BeHe₃⁹⁺ as a trapezoid: a two-sided bound from Temple's inequality, with the next level bounded by Sturmians

An electron moves around these fixed nuclei, with positions (x, y, z) in bohr:
  1: charge 4 at (−0.127, 0.145, 0)
  2: charge 2 at (−0.127, −0.655, 0)
  3: charge 2 at (0.569, 0.545, 0)
  4: charge 2 at (0.569, −1.055, 0)
E is the ground-state energy. In atomic units, without the constant repulsion between the nuclei, H = −∇²/2 + V, where V is the sum over the nuclei of −(charge)/(distance from the nucleus). Write Δ for ∇².
A variational calculation with many Gaussians gives E ≈ −14.584 (computed). It guides the search, but the proof does not rely on it. The task is to bound E from both sides, without a basis set. Proved bounds are rounded outwards at each step, and the window comes from the printed bounds.

Let E₁ be the next level among states that are even in z, as the lowest one is. On these states (H − E)(H − E₁) ≥ 0, as no level lies between. For a trial state with mean ⟨H⟩ < E₁ and variance σ² = ⟨H²⟩ − ⟨H⟩², that gives
  ⟨H⟩ − σ²/(E₁ − ⟨H⟩) ≤ E ≤ ⟨H⟩ (Temple's inequality).
E₁ may be replaced by a proved lower bound that is still above ⟨H⟩, but not by a variational estimate, which is too high. So first bound E₁ from below.

Let T = (k² − ∇²)/2. By the Birman–Schwinger principle, H has as many levels below −k²/2 as −kT⁻¹V has eigenvalues above k. For one nucleus of charge Z, that operator's eigenvalues are Z/n, and its eigenfunctions are the Sturmians of shell n, which are hydrogen-like orbitals that all have the exponent k. Keep the shells n ≤ N on each nucleus, and raise its other eigenvalues to Z/(N + 1). In the inner product ⟨f|T|g⟩, that gives
  −kT⁻¹V ≤ C + F,
where the number C is the sum of Z/(N + 1) over the nuclei, and F is the sum of Z(1/n − 1/(N + 1)) times the projection on each shell that is kept. F has finite rank, so its eigenvalues are those of a small matrix of the Sturmians' overlaps. These are polynomials times exponentials, such as (1 + kR) exp(−kR) for two 1s Sturmians a distance R apart. If C plus F's second largest eigenvalue on these states is at most k, then E₁ ≥ −k²/2. Here are the smallest such k, rounded up, as shells are added:
  N | size of the matrix | C | k | F's two largest eigenvalues | −k²/2, rounded down
  1 | 4 | 5.000 | 6.05 | 2.008, 1.043 | −18.4
  2 | 16 | 3.333 | 4.91 | 2.802, 1.572 | −12.1
  3 | 40 | 2.500 | 4.6 | 3.393, 2.089 | −10.6
At k = 4.6, the condition was verified in interval arithmetic, which proves E₁ ≥ −10.6.

Terms that are alike share a coefficient, and are written as sums:
  Σ is over all the nuclei
  Σ_A is over nucleus 1
  Σ_B is over nucleus 2
  Σ_K is over the pair (1, 2), 0.80 apart
  Σ_L is over the pair (1, 3), 0.80 apart
  Σ_M is over the pair (2, 4), 0.80 apart
  Σ_N is over the pair (3, 4), 1.6 apart
Inside a sum, a is the electron's distance from the first nucleus and b from the second. So |∇a| = 1 and Δa = 2/a, and c = ∇a·∇b is the cosine of the angle between the directions to the two nuclei. Also r² = x² + y² + z².

Now take ψ = P, with P a combination of Slater-like functions, so that Hψ = VP − ΔP/2. The variance is the mean square of Hψ/ψ − ⟨H⟩, the deviation of the local energy. The tables of regions show where that is large, but do not steer the search. Each round scans a fixed list of functions, with exponents and constants sized from the variational calculation, skipping any that are nearly combinations of those in use. Of the candidates that do not raise ⟨H⟩ too far, it keeps the one that gives the least σ². The others shown are sampled afterwards, favouring a low σ² or ⟨H⟩ but leaving out near-ties with the one kept. These rounds are only computed, and the last state is then treated rigorously.

Using the computed E, draw an exponent at random near 0.9√(−2E), and round it. Start with equal orbitals on all the nuclei, P = Σ(exp(−5.1a)).
Then ⟨H⟩ ≈ −9.58 and σ² ≈ 170. As ⟨H⟩ is above −10.6, this gives no lower bound yet.

Round 1. The variance comes from these regions:
  region | probability | share of σ² | mean deviation there
  within 0.2 of nucleus 1 | 7% | 2% | −2
  within 0.2 of nucleus 2 | 7% | 26% | 13
  within 0.2 of nucleus 3 | 7% | 29% | 16
  within 0.2 of nucleus 4 | 7% | 30% | 17
  in between | 59% | 10% | −4
  over 0.5 from every nucleus | 13% | 3% | −7
Some of the candidates have these Laplacians:
  f = x² exp(−10√(0.1 + r²)), Δf = (2 + 100r²x²/(0.1 + r²) + 10r²x²/((0.1 + r²)√(0.1 + r²)) − 70x²/√(0.1 + r²)) exp(−10√(0.1 + r²)).
  f = Σ_M((a + b)² exp(−2.55a − 2.55b)), Δf = Σ_M((4(a + b)/a − 5.1(a + b)²/a + 4(a + b)/b − 5.1(a + b)²/b + 4(1 + c) − 20.4(1 + c)(a + b) + 13.005(1 + c)(a + b)²) exp(−2.55a − 2.55b)).
  f = Σ_N((a − b) exp(−5.1a)), Δf = Σ_N((2/a − 10.2(a − b)/a − 2/b + 10.2(c − 1) + 26.01(a − b)) exp(−5.1a)).
  f = Σ_L(exp(−4.08a − 1.02b)), Δf = Σ_L((−8.16/a − 2.04/b + 1.0404(17 + 8c)) exp(−4.08a − 1.02b)).
  f = Σ_N(exp(−2.55a − 5.1b)), Δf = Σ_N((−5.1/a − 10.2/b + 6.5025(5 + 4c)) exp(−2.55a − 5.1b)).
With the coefficients that minimize σ² for each of the 90 candidates, the results include:
  function | its coefficient | ⟨H⟩ | σ²
  x² exp(−10√(0.1 + r²)) | 210 | −10.23 | 155
  Σ_M((a + b)² exp(−2.55a − 2.55b)) | 22 | −10.15 | 9.09
  Σ_N((a − b) exp(−5.1a)) | 0.43 | −10.23 | 146
  Σ_L(exp(−4.08a − 1.02b)) | 84 | −14.16 | 5.64
  Σ_N(exp(−2.55a − 5.1b)) | no gain (meaning under about 1%)
Keep Σ_L(exp(−4.08a − 1.02b)). Rounded, P = Σ(exp(−5.1a)) + 80 Σ_L(exp(−4.08a − 1.02b)).
Then ⟨H⟩ ≈ −14.2 and σ² ≈ 5.6. Temple's correction is about 5.6/3.6 ≈ 1.6.

Round 2. The variance comes from these regions:
  region | probability | share of σ² | mean deviation there
  within 0.2 of nucleus 1 | 23% | 27% | 0.8
  within 0.2 of nucleus 2 | under 0.5% | 1% | −4
  within 0.2 of nucleus 3 | 1% | under 0.5% | −0.7
  within 0.2 of nucleus 4 | under 0.5% | 2% | 17
  in between | 62% | 62% | within ±0.05
  over 0.5 from every nucleus | 14% | 8% | −1.1
Some of the candidates have these Laplacians:
  f = Σ_K(ab exp(−2.55a − 2.55b)), Δf = Σ_K((2a/b + 2b/a − 5.1a(2 + c) − 5.1b(2 + c) + 2c + 13.005ab(1 + c)) exp(−2.55a − 2.55b)).
  f = Σ_L(b² exp(−5.1a)), Δf = Σ_L((6 − 10.2b²/a + 26.01b² − 20.4bc) exp(−5.1a)).
  f = Σ_K(ab exp(−5a − 5b)), Δf = Σ_K((2a/b + 2b/a − 10a(2 + c) − 10b(2 + c) + 2c + 50ab(1 + c)) exp(−5a − 5b)).
  f = Σ_L(exp(−5.1b)/(1 + a)), Δf = Σ_L((−10.2/(b(1 + a)) + 26.01/(1 + a) − 2/(a(1 + a)²) + 10.2c/(1 + a)² + 2/(1 + a)³) exp(−5.1b)).
With the coefficients that minimize σ² for each of the 89 candidates, the results include:
  function | its coefficient | ⟨H⟩ | σ²
  Σ_K(ab exp(−2.55a − 2.55b)) | 31 | −14.33 | 4.30
  Σ_L(b² exp(−5.1a)) | 22 | −14.40 | 2.83
  Σ_K(ab exp(−5a − 5b)) | 330 | −14.32 | 4.46
  Σ_L(exp(−5.1b)/(1 + a)) | 2.3 | −14.15 | 5.57
Keep Σ_L(b² exp(−5.1a)). Rounded, P = Σ(exp(−5.1a)) + 100 Σ_L(exp(−4.08a − 1.02b)) + 20 Σ_L(b² exp(−5.1a)).
Then ⟨H⟩ ≈ −14.40 and σ² ≈ 2.8. Temple's correction is about 2.8/3.8 ≈ 0.74.

Round 3. The variance comes from these regions:
  region | probability | share of σ² | mean deviation there
  within 0.2 of nucleus 1 | 24% | 49% | 1.2
  within 0.2 of nucleus 2 | under 0.5% | 2% | −7
  within 0.2 of nucleus 3 | under 0.5% | 1% | −1.3
  within 0.2 of nucleus 4 | under 0.5% | 2% | 14
  in between | 61% | 39% | −0.3
  over 0.5 from every nucleus | 15% | 7% | −0.5
Some of the candidates have these Laplacians:
  f = Σ_B(a exp(−5.1a)), Δf = Σ_B((2/a − 20.4 + 26.01a) exp(−5.1a)).
  f = Σ_A(a exp(−5.1a)), Δf = Σ_A((2/a − 20.4 + 26.01a) exp(−5.1a)).
  f = Σ_N(exp(−5.1a)/(0.3 + b)), Δf = Σ_N((−10.2/(a(0.3 + b)) + 26.01/(0.3 + b) − 2/(b(0.3 + b)²) + 10.2c/(0.3 + b)² + 2/(0.3 + b)³) exp(−5.1a)).
  f = Σ_N(a² exp(−5.1b)), Δf = Σ_N((6 − 10.2a²/b + 26.01a² − 20.4ac) exp(−5.1b)).
  f = Σ_K((a + b) exp(−2.55a − 2.55b)), Δf = Σ_K((2/a − 5.1(a + b)/a + 2/b − 5.1(a + b)/b − 10.2(1 + c) + 13.005(1 + c)(a + b)) exp(−2.55a − 2.55b)).
  f = Σ_K((a² − b²) exp(−15a)), Δf = Σ_K((−90a + 30b²/a + 225a² − 225b² + 60bc) exp(−15a)).
With the coefficients that minimize σ² for each of the 88 candidates, the results include:
  function | its coefficient | ⟨H⟩ | σ²
  Σ_B(a exp(−5.1a)) | 4.4 | −14.430 | 2.74
  Σ_A(a exp(−5.1a)) | 17 | −14.454 | 1.18
  Σ_N(exp(−5.1a)/(0.3 + b)) | 6.8 | −14.391 | 2.75
  Σ_N(a² exp(−5.1b)) | −0.35 | −14.404 | 2.77
  Σ_K((a + b) exp(−2.55a − 2.55b)) | 34 | −14.542 | 0.710
  Σ_K((a² − b²) exp(−15a)) | 3.7 | −14.426 | 1.68
Keep Σ_K((a + b) exp(−2.55a − 2.55b)). Rounded, P = Σ(exp(−5.1a)) + 70 Σ_L(exp(−4.08a − 1.02b)) + 15 Σ_L(b² exp(−5.1a)) + 34 Σ_K((a + b) exp(−2.55a − 2.55b)).
Then ⟨H⟩ ≈ −14.54 and σ² ≈ 0.71. Temple's correction is about 0.71/3.9 ≈ 0.18.

Round 4. The variance comes from these regions:
  region | probability | share of σ² | mean deviation there
  within 0.2 of nucleus 1 | 20% | 16% | −0.2
  within 0.2 of nucleus 2 | 1% | 4% | −0.9
  within 0.2 of nucleus 3 | under 0.5% | 1% | −1.4
  within 0.2 of nucleus 4 | under 0.5% | 5% | 6
  in between | 61% | 50% | −0.1
  over 0.5 from every nucleus | 18% | 24% | 0.5
Some of the candidates have these Laplacians:
  f = Σ_K(exp(−2.55a − 2.55b)/(a + b)), Δf = Σ_K((−5.1/(a(a + b)) − 5.1/(b(a + b)) + 13.005(1 + c)/(a + b) − 2/(a(a + b)²) − 2/(b(a + b)²) + 10.2(1 + c)/(a + b)² + 4(1 + c)/(a + b)³) exp(−2.55a − 2.55b)).
  f = exp(−10√(0.3 + r²)), Δf = (100r²/(0.3 + r²) + 10r²/((0.3 + r²)√(0.3 + r²)) − 30/√(0.3 + r²)) exp(−10√(0.3 + r²)).
  f = Σ_A(a³ exp(−5.1a)), Δf = Σ_A((12a − 40.8a² + 26.01a³) exp(−5.1a)).
  f = Σ_K(a² exp(−5.1b)), Δf = Σ_K((6 − 10.2a²/b + 26.01a² − 20.4ac) exp(−5.1b)).
With the coefficients that minimize σ² for each of the 87 candidates, the results include:
  function | its coefficient | ⟨H⟩ | σ²
  Σ_K(exp(−2.55a − 2.55b)/(a + b)) | 12 | −14.553 | 0.510
  exp(−10√(0.3 + r²)) | 410 | −14.559 | 0.440
  Σ_A(a³ exp(−5.1a)) | −25 | −14.547 | 0.620
  Σ_K(a² exp(−5.1b)) | no gain
Keep exp(−10√(0.3 + r²)). Rounded, P = Σ(exp(−5.1a)) + 60 Σ_L(exp(−4.08a − 1.02b)) + 16 Σ_L(b² exp(−5.1a)) + 26 Σ_K((a + b) exp(−2.55a − 2.55b)) + 400 exp(−10√(0.3 + r²)).
Then ⟨H⟩ ≈ −14.56 and σ² ≈ 0.45. Temple's correction is about 0.45/4.0 ≈ 0.11.

Round 5. The variance comes from these regions:
  region | probability | share of σ² | mean deviation there
  within 0.2 of nucleus 1 | 20% | 12% | −0.3
  within 0.2 of nucleus 2 | 1% | 6% | −1.5
  within 0.2 of nucleus 3 | under 0.5% | 1% | −1.2
  within 0.2 of nucleus 4 | under 0.5% | 11% | 8
  in between | 61% | 37% | within ±0.05
  over 0.5 from every nucleus | 18% | 33% | 0.2
Some of the candidates have these Laplacians:
  f = Σ_N((a − b)² exp(−2.55a − 2.55b)), Δf = Σ_N((4(a − b)/a − 5.1(a − b)²/a − 4(a − b)/b − 5.1(a − b)²/b + 4(1 − c) + 13.005(1 + c)(a − b)²) exp(−2.55a − 2.55b)).
  f = Σ_L(b exp(−5.1a)), Δf = Σ_L((2/b − 10.2b/a + 26.01b − 10.2c) exp(−5.1a)).
  f = Σ_M((a − b)² exp(−2.55a − 2.55b)), Δf = Σ_M((4(a − b)/a − 5.1(a − b)²/a − 4(a − b)/b − 5.1(a − b)²/b + 4(1 − c) + 13.005(1 + c)(a − b)²) exp(−2.55a − 2.55b)).
  f = Σ_N(exp(−5.1a)/(1 + b)), Δf = Σ_N((−10.2/(a(1 + b)) + 26.01/(1 + b) − 2/(b(1 + b)²) + 10.2c/(1 + b)² + 2/(1 + b)³) exp(−5.1a)).
With the coefficients that minimize σ² for each of the 86 candidates, the results include:
  function | its coefficient | ⟨H⟩ | σ²
  Σ_N((a − b)² exp(−2.55a − 2.55b)) | −6.6 | −14.559 | 0.433
  Σ_K(ab exp(−2.55a − 2.55b)) | −44 | −14.561 | 0.355
  Σ_K(exp(−2.55a − 2.55b)/(a + b)) | 7.7 | −14.563 | 0.337
  Σ_L(b exp(−5.1a)) | 14 | −14.564 | 0.350
  Σ_M((a − b)² exp(−2.55a − 2.55b)) | −3.9 | −14.561 | 0.426
  Σ_N(exp(−5.1a)/(1 + b)) | 1.1 | −14.560 | 0.432
Keep Σ_K(exp(−2.55a − 2.55b)/(a + b)). Rounded, P = Σ(exp(−5.1a)) + 80 Σ_L(exp(−4.08a − 1.02b)) + 20 Σ_L(b² exp(−5.1a)) + 30 Σ_K((a + b) exp(−2.55a − 2.55b)) + 430 exp(−10√(0.3 + r²)) + 8 Σ_K(exp(−2.55a − 2.55b)/(a + b)).
Then ⟨H⟩ ≈ −14.561 and σ² ≈ 0.35. Temple's correction is about 0.35/4.0 ≈ 0.088.

Round 6. The variance comes from these regions:
  region | probability | share of σ² | mean deviation there
  within 0.2 of nucleus 1 | 21% | 14% | −0.19
  within 0.2 of nucleus 2 | 1% | under 0.5% | −0.12
  within 0.2 of nucleus 3 | under 0.5% | 4% | −1.9
  within 0.2 of nucleus 4 | under 0.5% | 7% | 6
  in between | 61% | 40% | 0.05
  over 0.5 from every nucleus | 17% | 35% | 0.1
Some of the candidates have these Laplacians:
  f = Σ_N((a + b) exp(−2.55a − 2.55b)), Δf = Σ_N((2/a − 5.1(a + b)/a + 2/b − 5.1(a + b)/b − 10.2(1 + c) + 13.005(1 + c)(a + b)) exp(−2.55a − 2.55b)).
  f = x exp(−10√(0.1 + r²)), Δf = (100r²x/(0.1 + r²) + 10r²x/((0.1 + r²)√(0.1 + r²)) − 50x/√(0.1 + r²)) exp(−10√(0.1 + r²)).
  f = Σ_L((a − b)² exp(−2.55a − 2.55b)), Δf = Σ_L((4(a − b)/a − 5.1(a − b)²/a − 4(a − b)/b − 5.1(a − b)²/b + 4(1 − c) + 13.005(1 + c)(a − b)²) exp(−2.55a − 2.55b)).
  f = Σ_M((b² − a²) exp(−15b)), Δf = Σ_M((30a²/b − 90b − 225a² + 60ac + 225b²) exp(−15b)).
  f = Σ_N(a exp(−5.1b)), Δf = Σ_N((2/a − 10.2a/b + 26.01a − 10.2c) exp(−5.1b)).
  f = Σ_N((a + b)² exp(−2.55a − 2.55b)), Δf = Σ_N((4(a + b)/a − 5.1(a + b)²/a + 4(a + b)/b − 5.1(a + b)²/b + 4(1 + c) − 20.4(1 + c)(a + b) + 13.005(1 + c)(a + b)²) exp(−2.55a − 2.55b)).
With the coefficients that minimize σ² for each of the 85 candidates, the results include:
  function | its coefficient | ⟨H⟩ | σ²
  Σ_L(b exp(−5.1a)) | 15 | −14.565 | 0.275
  Σ_N((a + b) exp(−2.55a − 2.55b)) | 18 | −14.570 | 0.297
  x exp(−10√(0.1 + r²)) | −54 | −14.563 | 0.318
  Σ_L((a − b)² exp(−2.55a − 2.55b)) | 24 | −14.565 | 0.282
  Σ_M((b² − a²) exp(−15b)) | 0.41 | −14.564 | 0.315
  Σ_N(a exp(−5.1b)) | −0.46 | −14.564 | 0.300
  Σ_N((a + b)² exp(−2.55a − 2.55b)) | 7.5 | −14.568 | 0.308
Keep Σ_L(b exp(−5.1a)). Rounded, P = Σ(exp(−5.1a)) + 70 Σ_L(exp(−4.08a − 1.02b)) + 6 Σ_L(b² exp(−5.1a)) + 38 Σ_K((a + b) exp(−2.55a − 2.55b)) + 500 exp(−10√(0.3 + r²)) + 7 Σ_K(exp(−2.55a − 2.55b)/(a + b)) + 15 Σ_L(b exp(−5.1a)).
Then ⟨H⟩ ≈ −14.563 and σ² ≈ 0.28. Temple's correction is about 0.28/4.0 ≈ 0.070.

Round 7. The variance comes from these regions:
  region | probability | share of σ² | mean deviation there
  within 0.2 of nucleus 1 | 20% | 11% | −0.14
  within 0.2 of nucleus 2 | 1% | 1% | 0.17
  within 0.2 of nucleus 3 | under 0.5% | 7% | −2.6
  within 0.2 of nucleus 4 | under 0.5% | 8% | 5
  in between | 62% | 41% | 0.04
  over 0.5 from every nucleus | 17% | 32% | 0.1
Some of the candidates have these Laplacians:
  f = Σ_K((b − a) exp(−5.1b)), Δf = Σ_K((−2/a + 2/b − 10.2(b − a)/b + 10.2(c − 1) + 26.01(b − a)) exp(−5.1b)).
  f = x² exp(−5.1√(0.3 + r²))/(0.3 + r²), Δf = (2/(0.3 + r²) − 35.7x²/((0.3 + r²)√(0.3 + r²)) − 14x²/(0.3 + r²)² + 26.01r²x²/(0.3 + r²)² + 25.5r²x²/((0.3 + r²)²√(0.3 + r²)) + 8r²x²/(0.3 + r²)³) exp(−5.1√(0.3 + r²)).
  f = Σ_A(exp(−5.1a)), Δf = Σ_A((26.01 − 10.2/a) exp(−5.1a)).
  f = Σ_L((a + b) exp(−2.55a − 2.55b)), Δf = Σ_L((2/a − 5.1(a + b)/a + 2/b − 5.1(a + b)/b − 10.2(1 + c) + 13.005(1 + c)(a + b)) exp(−2.55a − 2.55b)).
  f = y exp(−10√(0.1 + r²)), Δf = (100r²y/(0.1 + r²) + 10r²y/((0.1 + r²)√(0.1 + r²)) − 50y/√(0.1 + r²)) exp(−10√(0.1 + r²)).
  f = Σ_A(exp(−5.1a)/(0.3 + a)), Δf = Σ_A((−10.2/(a(0.3 + a)) + 26.01/(0.3 + a) − 2/(a(0.3 + a)²) + 10.2/(0.3 + a)² + 2/(0.3 + a)³) exp(−5.1a)).
With the coefficients that minimize σ² for each of the 84 candidates, the results include:
  function | its coefficient | ⟨H⟩ | σ²
  Σ_K((b − a) exp(−5.1b)) | no gain
  x² exp(−5.1√(0.3 + r²))/(0.3 + r²) | 19 | −14.567 | 0.266
  Σ_A(exp(−5.1a)) | −29 | −14.573 | 0.159
  Σ_L((a + b) exp(−2.55a − 2.55b)) | 13 | −14.575 | 0.194
  Σ_N(a² exp(−5.1b)) | −0.27 | −14.566 | 0.243
  y exp(−10√(0.1 + r²)) | 27 | −14.564 | 0.272
  Σ_A(exp(−5.1a)/(0.3 + a)) | −0.98 | −14.567 | 0.191
Keep Σ_A(exp(−5.1a)). Rounded, P = Σ(exp(−5.1a)) + 90 Σ_L(exp(−4.08a − 1.02b)) − 18 Σ_L(b² exp(−5.1a)) + 34 Σ_K((a + b) exp(−2.55a − 2.55b)) + 300 exp(−10√(0.3 + r²)) + 8 Σ_K(exp(−2.55a − 2.55b)/(a + b)) + 63 Σ_L(b exp(−5.1a)) − 29 Σ_A(exp(−5.1a)).
Then ⟨H⟩ ≈ −14.573 and σ² ≈ 0.16. Temple's correction is about 0.16/4.0 ≈ 0.040.
One more round still finds a gain, but only seven rounds were planned, so stop here.

For the last state kept, integration with interval arithmetic on boxes, with separate bounds at the nuclei and far away, gives −14.5765 ≤ ⟨H⟩ ≤ −14.5697 and σ² ≤ 0.162. Temple's correction is at most 0.162/3.96 ≤ 0.0410, which proves −14.6175 ≤ E ≤ −14.5697, a window of 0.048.